An electron in a layer with an electric field and a magnetic field: hypervirial bounds

In effective atomic units, H = −½ d²/dz² + 0.1z + 0.125z² acts in the 1D continuum region 0 < z < 4, with ψ = 0 on both walls. The electric force is 0.1, towards the left wall. A magnetic field B = 0.5 lies in the plane of the walls, and the momentum along them centres its parabola at z = 0. Use moments of the density to locate E, the lowest level, and its force on the wall at z = R = 4, meaning −∂E/∂R at fixed potential.

Bounds, including intermediate ones, are rounded outwards (lower ones down, upper ones up), and the e at which the search starts is rounded down. Gaps come from the printed numbers.

With z = 4x and e = 32E, u = ψ obeys −u″ + Qu = eu, where Q = (64/5)x + 64x². Let ∫u² dx = 1 and w = u′(1)². For g(0) = 0, the commutator with g∂ + ∂g gives ⟨Dg⟩ = g(1)w, where Dg = ½g‴ + 2(e − Q)g′ − Q′g. So
  g = x: w = 2e − (192/5)⟨x⟩ − 256⟨x²⟩
  g = x²: w = 4e⟨x⟩ − 64⟨x²⟩ − 384⟨x³⟩
  g = x³: w = 6e⟨x²⟩ + 3 − (448/5)⟨x³⟩ − 512⟨x⁴⟩
  g = x⁴: w = 8e⟨x³⟩ + 12⟨x⟩ − (576/5)⟨x⁴⟩ − 640⟨x⁵⟩
  g = x⁵: w = 10e⟨x⁴⟩ + 30⟨x²⟩ − (704/5)⟨x⁵⟩ − 768⟨x⁶⟩
  g = x⁶: w = 12e⟨x⁵⟩ + 60⟨x³⟩ − (832/5)⟨x⁶⟩ − 896⟨x⁷⟩
  g = x⁷: w = 14e⟨x⁶⟩ + 105⟨x⁴⟩ − 192⟨x⁷⟩ − 1024⟨x⁸⟩
  g = x⁸: w = 16e⟨x⁷⟩ + 168⟨x⁵⟩ − (1088/5)⟨x⁸⟩ − 1152⟨x⁹⟩
If Dg > 0 inside and g(1) ≤ 0, the two sides have opposite signs, so no level has that e. Dg is linear in e, so checking two energies excludes all between. The windows below are placed knowing the levels, from local-energy bounds.

Since 0.1z + 0.125z² ≥ 0, and the lowest level without it is at least 0.3084, E ≥ 0.3084. The search therefore starts at e = 9.

g = x − 8x² + 14x³ − 8x⁴ has g(1) = −1 and
  Dg = e(2 − 32x + 84x² − 64x³) + 42 − (672/5)x + 256x² + (9088/5)x³ − (31232/5)x⁴ + 5120x⁵.
At e = 9 that is 60 − (2112/5)x + 1012x² + (6208/5)x³ − (31232/5)x⁴ + 5120x⁵, which stays above 17 on 0 < x < 1, coming closest near x = 0.22.
At e = 19 that is 80 − (3712/5)x + 1852x² + (3008/5)x³ − (31232/5)x⁴ + 5120x⁵, which stays above 0.13 on 0 < x < 1, coming closest near x = 0.25.
This excludes 9 ≤ e ≤ 19.

g = 10x − 29x² − 123x³ + 493x⁴ − 577x⁵ + 224x⁶ has g(1) = −2 and
  Dg = e(20 − 116x − 738x² + 3944x³ − 5770x⁴ + 2688x⁵) − 369 + 5532x − 18014x² + (177984/5)x³ + (30912/5)x⁴ − (1171392/5)x⁵ + (2029312/5)x⁶ − 200704x⁷.
At e = 19 that is 11 + 3328x − 32036x² + (552664/5)x³ − (517238/5)x⁴ − (916032/5)x⁵ + (2029312/5)x⁶ − 200704x⁷, which stays above 10 on 0 < x < 1, coming closest near x = 0.
At e = 24 that is 111 + 2748x − 35726x² + (651264/5)x³ − (661488/5)x⁴ − (848832/5)x⁵ + (2029312/5)x⁶ − 200704x⁷, which stays above 1.7 on 0 < x < 1, coming closest near x = 0.27.
This excludes 19 ≤ e ≤ 24.

g = −12x² + 68x³ − 85x⁴ − 134x⁵ + 423x⁶ − 374x⁷ + 114x⁸ has g(1) = 0 and
  Dg = e(−48x + 408x² − 680x³ − 1340x⁴ + 5076x⁵ − 5236x⁶ + 1824x⁷) + 204 − 1020x − 3252x² + (119476/5)x³ − 64294x⁴ + (462096/5)x⁵ + (162624/5)x⁶ − 307200x⁷ + (1790848/5)x⁸ − 131328x⁹.
At e = 39 that is 204 − 2892x + 12660x² − (13124/5)x³ − 116554x⁴ + (1451916/5)x⁵ − (858396/5)x⁶ − 236064x⁷ + (1790848/5)x⁸ − 131328x⁹, which stays above 0.38 on 0 < x < 1, coming closest near x = 0.48.
At e = 46 that is 204 − 3228x + 15516x² − (36924/5)x³ − 125934x⁴ + (1629576/5)x⁵ − (1041656/5)x⁶ − 223296x⁷ + (1790848/5)x⁸ − 131328x⁹, which stays above 0.59 on 0 < x < 1, coming closest near x = 0.55.
This excludes 39 ≤ e ≤ 46.

Local-energy bounds show that the lowest level is the only one between e = 24 and 39, with the next Δ ≈ 37.9 higher. For each degree of g, linear programs extend chains of excluded windows inwards from those two values until the steps become small, each aimed part of the way to the known level and checked exactly. On what is left, any g with g(1) = 1 puts w between the extremes of Dg.
degree | new windows | e ≥ | e ≤ | gap/Δ | w ≥ | w ≤ | seconds
4 | 0 | 24 | 39 | 0.40 | 0 | 11 | 0.05
6 | 1 | 24 | 39 | 0.40 | 0.0 | 5.8 | 0.08
8 | 8 | 26.4 | 31.7 | 0.14 | 0.0 | 3.0 | 0.2
10 | 10 | 28.78 | 29.78 | 0.026 | 1.0 | 2.1 | 0.2
12 | 12 | 29.070 | 29.137 | 0.0018 | 1.762 | 1.858 | 0.4
14 | 12 | 29.1041 | 29.1108 | 1.8e-4 | 1.823 | 1.834 | 0.5
16 | 10 | 29.10739 | 29.10797 | 1.5e-5 | 1.8289 | 1.8303 | 0.6
The best of these give 0.909605 ≤ E ≤ 0.909625, and the force w/(2R³) = w/128 lies between 0.014288 and 0.014300.

The eigenfunction has e ≈ 29.108, ⟨x⟩ ≈ 0.3738 and ⟨x²⟩ ≈ 0.1642 (uncertified), so the first relation reads w ≈ 58.216 − 14.354 − 42.035 ≈ 1.83.